Partition function of an Ising spin glass on a prism over a 7-gon

Spins σ = ±1 on sites a to n have H = −ΣJσσ′ over 21 bonds.
J = 1: ag, bc, dk, el, fg, fm, gn, jk, lm
J = −1: ab, cd, de, mn
J = 2: ah, cj, ef, hi
J = −2: bi, hn, ij, kl
Bound ln Z at kT = 3.

Bounds are rounded outwards (lower ones down, upper ones up), and the gaps between them come from the printed numbers.

As a trial state, keep only the tree ah, bi, cj, de, ef, el, fg, hi, hn, ij, kl, lm, mn. Correlations multiply along it, with t₁ = tanh(1/3) = 0.3215 and t₂ = tanh(2/3) = 0.5828, so the other bonds' J⟨σσ⟩ are: ab via hi, t₂³; ag via hnmlef, t₁⁴t₂³; bc via ij, t₂³; cd via jihnmle, −t₁⁴t₂⁴; dk via el, t₁²t₂; fm via el, t₁²t₂; gn via felm, −t₁⁴t₂; jk via ihnml, t₁²t₂⁴. Gibbs–Bogoliubov adds (2t₁²t₂ + 2t₂³ − t₁⁴t₂ + t₁²t₂⁴ + t₁⁴t₂³ − t₁⁴t₂⁴)/T to 14 ln 2 + 8 ln cosh(2/3) + 5 ln cosh(1/3), so ln Z ≥ 11.811. Retuning the tree's correlations gives 11.873, with bi moving most, to −0.75.

If a random tree contains each bond with probability ρ, then H is the mean of tree models with couplings J/ρ, and convexity bounds ln Z from above. With the two trees
ab, ag, bc, bi, cd, de, fg, fm, hi, hn, ij, jk, kl
ah, bi, cj, dk, ef, el, gn, hi, hn, ij, kl, lm, mn
equally likely, ln Z ≤ 14 ln 2 + (23/2) ln cosh(2/3) + (3/2) ln cosh(4/3) ≤ 13.152. Weighting all spanning trees by Π|J| makes ρ = |J| times the effective resistance: it runs from about 0.52 on bc to about 0.77 on kl. The unrounded values give 13.125.

Any n sites can hold Σρ ≤ n − 1, and within that limit the best ρ evens out |J|/ρ. Taking the densest part each time, and then contracting it, gives the bonds among a, b, c, h, i, j, with Σ|J| = 12 for five tree bonds; then the rest, with Σ|J| = 17 for eight tree bonds. So ln Z ≤ 14 ln 2 + 5 ln cosh(4/5) + 8 ln cosh(17/24) ≤ 13.017, whatever the signs.

Splitting Z by the relative signs of some spins merges them into one, which feels the sum of their fields. Each line bounds one branch's ln Z with its own best ρ, after any constant ΣJσσ′/T among the merged spins.
a = n: field −b + 2g − m; 13 ln 2 + 3 ln cosh(7/9) + 9 ln cosh(2/3) ≤ 11.70667
a = −n: field −b + 4h + m; 13 ln 2 + ln cosh(4/3) + 4 ln cosh(5/6) + 6 ln cosh(2/3) + ln cosh(1/3) ≤ 12.27051
a = n = i: field −3b + 2g + 2h − 2j − m; 12 ln 2 + ln cosh(1) + 2 ln cosh(5/6) + 7 ln cosh(5/7) + ln cosh(2/3) ≤ 11.2372
a = n = −i: field b + 2g − 2h + 2j − m; 12 ln 2 + 9 ln cosh(19/27) + 2 ln cosh(2/3) ≤ 10.7984
a = −n = i: field −3b + 6h − 2j + m; 12 ln 2 + ln cosh(2) + ln cosh(1) + 2 ln cosh(5/6) + 6 ln cosh(2/3) + ln cosh(1/3) ≤ 12.0024
a = −n = −i: field b + 2h + 2j + m; 12 ln 2 + 10 ln cosh(2/3) + ln cosh(1/3) ≤ 10.4472
a = n = i = c: field −2b − d + 2g + 2h − m; 11 ln 2 + 9 ln cosh(2/3) + ln cosh(1/3) ≤ 9.5466
a = n = i = −c: field −4b + d + 2g + 2h − 4j − m; 11 ln 2 + 2 ln cosh(4/3) + 7 ln cosh(5/7) + ln cosh(2/3) ≤ 10.8987
a = n = −i = c: field 2b − d + 2g − 2h + 4j − m; 11 ln 2 + ln cosh(4/3) + 7 ln cosh(5/7) + 2 ln cosh(2/3) ≤ 10.3988
a = n = −i = −c: field d + 2g − 2h − m; 11 ln 2 + 8 ln cosh(2/3) + ln cosh(1/3) ≤ 9.3391
a = −n = i = c: field −2b − d + 6h + m; 11 ln 2 + ln cosh(2) + 3 ln cosh(2/3) + 4 ln cosh(7/12) + 2 ln cosh(1/3) ≤ 10.3264
a = −n = i = −c: field −4b + d + 6h − 4j + m; 11 ln 2 + ln cosh(2) + 2 ln cosh(4/3) + 6 ln cosh(2/3) + ln cosh(1/3) ≤ 11.6638
a = −n = −i = c: field 2b − d + 2h + 4j + m; 11 ln 2 + ln cosh(4/3) + 8 ln cosh(2/3) + ln cosh(1/3) ≤ 10.0464
a = −n = −i = −c: field d + 2h + m; 11 ln 2 + 3 ln cosh(2/3) + 4 ln cosh(7/12) + 2 ln cosh(1/3) ≤ 9.0014
The table sums Z over these branches and those of further splits, giving each its own retuned tree for the lower bound. The spins are picked greedily for the upper bound, in an untimed search. Gaps are relative to ln Z − 14 ln 2, which by enumeration is 2.469.
spins merged | ln Z ≥ | ln Z ≤ | gap | time
an | 11.927 | 12.721 | 32% | 0.1 s
ani | 11.960 | 12.684 | 29% | 0.2 s
anic | 12.005 | 12.579 | 23% | 0.4 s
anick | 12.087 | 12.462 | 15% | 0.6 s
anickl | 12.128 | 12.310 | 7.4% | 1 s
anicklf | 12.164 | 12.223 | 2.4% | 1 s
anicklfd | 12.172 | 12.173 | 0.041% | 0.4 s

Of seven rings of 4 bonds, agnh, cdkj and fgnm are frustrated. Enumeration gives the levels −25 (×2), −23 (×6), −21 (×14), −19 (×38), … and ln Z = 12.173. Bethe's choice ρ = 1 gives 12.073, which the bounds already show to be too low. At other temperatures, without branching, ln Z is bounded as follows.
T | tree ≥ | exact | reweighted ≤
12 | 9.83 | 9.86 | 9.93
6 | 10.22 | 10.33 | 10.59
3/2 | 18.23 | 18.46 | 20.69
3/4 | 34.22 | 34.25 | 39.40